An electron in a spherical shell with a metal core: local-energy bounds

In effective atomic units, H = −½∇² − 0.25/(r² − 0.25) acts in the 3D continuum region 0.5 < r < 1, with ψ = 0 on both walls. The potential is the attraction to the electron's image in a grounded metal core. Bound E, the second level with ℓ = 2, from both sides. Levels are counted within that sector.

Bounds are rounded outwards (lower ones down, upper ones up). Gaps come from the printed numbers.

Put r = 0.5 + ½x and write the radial function as f(x)/r. On 0 < x < 1,
  Hf = [−(4x + 10x² + 8x³ + 2x⁴)f″ − (1 − 22x − 11x²)f]/(2x + 5x² + 4x³ + x⁴).
The boundary conditions are f(0) = 0 and f(1) = 0. Any such f with one simple node and a bounded local energy e = Hf/f is the second eigenfunction of H − e, with eigenvalue 0, so E lies between the extremes of e. The node is put at x = 1/2. For e to stay finite, f needs f″(0) = −(1/4)f′(0), f″(1) = 0 and f″(1/2) = 0.

The simplest choice is f = 72x − 9x² − 681x³ + 1022x⁴ − 396x⁵ − 8x⁶ = x(1 − x)(1 − 2x)(72 + 207x − 204x² − 4x³). Then e = (18117 + 47574x + 32149x² + 6908x³ + 196x⁴)/(144 + 774x + 915x² − 128x³ − 629x⁴ − 220x⁵ − 4x⁶), which is least near x = 0.52 and greatest at x = 0, so 72.8 ≤ E ≤ 125.8125.

Degree 8 allows:
  f = x(1 − x)(1 − 2x)(8 + 23x + 8x² − 65x³ + 38x⁴ − 4x⁵) = 8x − x² − 45x³ − 43x⁴ + 249x⁵ − 248x⁶ + 88x⁷ − 8x⁸,
  f′ = 8 − 2x − 135x² − 172x³ + 1245x⁴ − 1488x⁵ + 616x⁶ − 64x⁷,
  f″ = −2 − 270x − 516x² + 4980x³ − 7440x⁴ + 3696x⁵ − 448x⁶,
  (2x + 5x² + 4x³ + x⁴)·Hf = 1277x² + 4891x³ − 13554x⁴ − 17062x⁵ + 26061x⁶ + 11587x⁷ − 10992x⁸ − 3016x⁹ + 808x¹⁰,
  e = (1277 + 8722x + 10058x² − 4332x³ − 7051x⁴ − 902x⁵ + 404x⁶)/(16 + 86x + 163x² + 10x³ − 194x⁴ − 70x⁵ + 67x⁶ + 22x⁷ − 4x⁸).
Expand both polynomials in x^j(1 − x)^(8 − j):
j | numerator | denominator | ratio
0 | 1277 | 16 | 79.81
1 | 18938 | 214 | 88.50
2 | 106868 | 1213 | 88.10
3 | 310690 | 3690 | 84.20
4 | 516819 | 6431 | 80.36
5 | 505516 | 6420 | 78.74
6 | 281860 | 3492 | 80.72
7 | 79856 | 928 | 86.05
8 | 8176 | 96 | 85.17
The denominators are positive, so f has no other zero and e is a weighted mean of the ratios. Rows 5 and 1 prove 78.74 ≤ E ≤ 88.50. Subdivision sharpens that to 79.81 ≤ E ≤ 85.97, with e least at x = 0.

The next level in the sector is Δ ≈ 98.6 higher. Polynomials that share a numerical solution's node, near x = 0.5034, are fitted to flatten e about its energy. Checked exactly, they give:
degree | lower | upper | gap/Δ | seconds
8 | 81.4 | 85.0 | 0.037 | 0.02
10 | 83.38 | 83.57 | 0.0019 | 0.02
12 | 83.4815 | 83.4857 | 4.3e-5 | 0.03
14 | 83.483686 | 83.483754 | 6.9e-7 | 0.05

At E ≈ 83.48 the eigenfunction's series begins x − 0.125x² − 5.93x³ − 0.511x⁴ + 11.5x⁵, and f/8 begins x − 0.125x² − 5.63x³ − 5.38x⁴ + 31.1x⁵. The printed f of degree 8 has ⟨r⟩ ≈ 0.7503, against 0.7490 for the eigenfunction (both uncertified). Its bounds are 0.062 Δ apart, while its mean energy is only 3.1e-5 Δ below E (from unrounded values). With the node held at 1/2, the fit of degree 14 gives only 82.0 ≤ E ≤ 85.0, a gap of 0.030 Δ.

Local-energy bounds on the lowest level at four values of ℓ:
ℓ | lower | upper
0 | 18.714 | 18.715
1 | 20.580 | 20.581
2 | 24.290 | 24.291
3 | 29.801 | 29.802
So E lies above the lowest levels of ℓ = 0, 1, 2 and 3.